A particle in an ellipse of axis ratio 2

A hard wall follows (2ρ cos t, ρ sin t), with ρ = 1. Bound the lowest eigenvalue λ of the continuum −∇² inside.

Bounds, including those on the sums u and v, are rounded outwards (lower ones down, upper ones up). Percentages come from the printed bounds.

The area is 2π, so Faber–Krahn gives λ ≥ 2.891. In polar coordinates, these two sums solve −∇²ψ = k²ψ exactly, for k = 1.88 and 1.9:

u = J₀(1.88r) + 0.9 J₂(1.88r) cos 2θ + 0.13 J₄(1.88r) cos 4θ + 0.01 J₆(1.88r) cos 6θ
v = J₀(1.9r) + 0.89 J₂(1.9r) cos 2θ + 0.13 J₄(1.9r) cos 4θ + 0.01 J₆(1.9r) cos 6θ

Along the part of the wall that symmetry doesn't repeat, with each term rounded to four decimals and left out if that gives zero:

t | r, θ | u on the wall | v on the wall
0° | 2.000, 0.0° | −0.4017 + 0.3755 + 0.0318 + 0.0004 = 0.0060 | −0.4026 + 0.3643 + 0.0326 + 0.0004 = −0.0053
7.5° | 1.987, 3.8° | −0.4009 + 0.3763 + 0.0302 + 0.0003 = 0.0059 | −0.4021 + 0.3654 + 0.0310 + 0.0003 = −0.0054
15° | 1.949, 7.6° | −0.3970 + 0.3773 + 0.0257 + 0.0002 = 0.0062 | −0.3994 + 0.3673 + 0.0264 + 0.0002 = −0.0055
22.5° | 1.887, 11.7° | −0.3862 + 0.3737 + 0.0188 + 0.0001 = 0.0064 | −0.3903 + 0.3651 + 0.0194 + 0.0001 = −0.0057
30° | 1.803, 16.1° | −0.3623 + 0.3585 + 0.0105 = 0.0067 | −0.3687 + 0.3518 + 0.0108 = −0.0061
37.5° | 1.699, 21.0° | −0.3189 + 0.3236 + 0.0022 − 0.0001 = 0.0068 | −0.3276 + 0.3190 + 0.0022 − 0.0001 = −0.0065
45° | 1.581, 26.6° | −0.2506 + 0.2622 − 0.0047 − 0.0001 = 0.0068 | −0.2615 + 0.2596 − 0.0048 − 0.0001 = −0.0068
52.5° | 1.453, 33.1° | −0.1564 + 0.1717 − 0.0086 − 0.0001 = 0.0066 | −0.1688 + 0.1707 − 0.0089 − 0.0001 = −0.0071
60° | 1.323, 40.9° | −0.0419 + 0.0571 − 0.0090 = 0.0062 | −0.0551 + 0.0570 − 0.0094 = −0.0075
67.5° | 1.200, 50.4° | 0.0797 − 0.0679 − 0.0063 = 0.0055 | 0.0667 − 0.0679 − 0.0065 = −0.0077
75° | 1.096, 61.8° | 0.1893 − 0.1825 − 0.0019 = 0.0049 | 0.1768 − 0.1828 − 0.0020 = −0.0080
82.5° | 1.025, 75.2° | 0.2659 − 0.2634 + 0.0020 = 0.0045 | 0.2540 − 0.2642 + 0.0021 = −0.0081
90° | 1.000, 90.0° | 0.2934 − 0.2927 + 0.0035 = 0.0042 | 0.2818 − 0.2936 + 0.0037 = −0.0081

A fine grid with a bound on the second derivative proves u ≥ 0.0042 and v ≤ −0.0052 on the whole wall. As v(0) = 1, a nodal domain of v lies inside, so λ ≤ 1.9² = 3.61. If u were negative somewhere inside, that nodal domain would have the level 1.88², and so by Faber–Krahn an area of at least 1.636π. For r ≤ 0.65, |Jₘ(x)| ≤ (x/2)ᵐ/m! gives u ≥ J₀(1.222) − 0.169 > 0. The remaining area 1.5775π is too small. So u is positive, and by Barta λ ≥ 1.88² = 3.5344. Linear programs for the coefficients, which must leave a margin for the gaps in the grid, give:

highest order | lower | upper | gap/upper | time
0 | 1.44 | 5.79 | 75% | 0.2 s
2 | 3.46 | 3.62 | 4.4% | 0.4 s
4 | 3.56621 | 3.56717 | 0.027% | 0.4 s
8 | 3.56659 | 3.56686 | 0.0076% | 0.6 s

The best lower bound, 3.56659, beats Faber–Krahn by 23%.